Bound states of a waveguide dead end with one lead

A B →
C D ·
E F G

A to G are unit squares. The arrow continues its row or column to infinity. With hard walls, bound the eigenvalues λₙ of −∇² below the continuum.

Bounds are rounded outwards (lower ones down, upper ones up). Gaps and binding energies come from the printed numbers.

The lead is 1 wide, so the continuum's edge is π² = 9.869604. Cutting off the lead and separating these pieces, with Neumann conditions on all sides that aren't entirely wall, can only lower any level that lies below the edge:

piece | size | hard on | levels/π²
ABCDEF | 2×3 | left, bottom, top | (1/4)² + (1/3)² = 25/144; (1/4)² + (2/3)² = 73/144; (3/4)² + (1/3)² = 97/144; too high: (3/4)² + (2/3)² = 145/144
G | 1×1 | right, bottom, top | too high: (1/2)² + 1 = 5/4

With three values below 1, at most three levels lie there. Hard walls around ABCDEF (2×3, with 13/36 and 25/36) prove at least two.

Cut each lead off. A hard wall at the cut raises the levels. A Robin wall with the coefficient κ = √(t − ε), where t is that lead's threshold, can only lower any level that lies below the energy ε. With ε at the edge, finite elements (Lehmann–Goerisch from below, Ritz from above) bracket the count:

lead kept, in widths | Robin levels ≥ | hard levels ≤ | count | time
0 | 3.306, 6.110, 9.234, 11.26 | 3.483, 6.606, 10.15 | 2 to 3 | 0.4 s
1/2 | 3.402, 6.341, 9.414, 11.02 | 3.414, 6.410, 9.808, 11.75 | 3 | 0.5 s
3/2 | 3.408, 6.374, 9.498, 10.54 | 3.409, 6.377, 9.605, 11.22 | 3 | 0.5 s

Putting ε at each level gives the lower bounds below, and trial tails that decay at the rate κ give the upper ones. Binding is the edge minus the upper bound.

n | κ | lower | upper | binding/edge | gap/binding
1 | 2.541 | 3.40812 | 3.40813 | 65.5% | 0.00015%
2 | 1.869 | 6.37522 | 6.37524 | 35.4% | 0.00057%
3 | 0.5722 | 9.54190 | 9.54205 | 3.32% | 0.046%

So exactly three levels lie below the edge. The maps give the trial probabilities in percent (uncertified), with the sign of ψ, or ± where both signs matter.

n = 1, with under 1% in the lead:
 9 12  ·
28 30  ·
 9 12 <1

n = 2, with 2% in the lead:
+16 +24   ·
 ±7 ±10   ·
−16 −24  −1

n = 3, with 21% in the lead:
 +5 −20   ·
+23  ±7   ·
 +3 −16  −5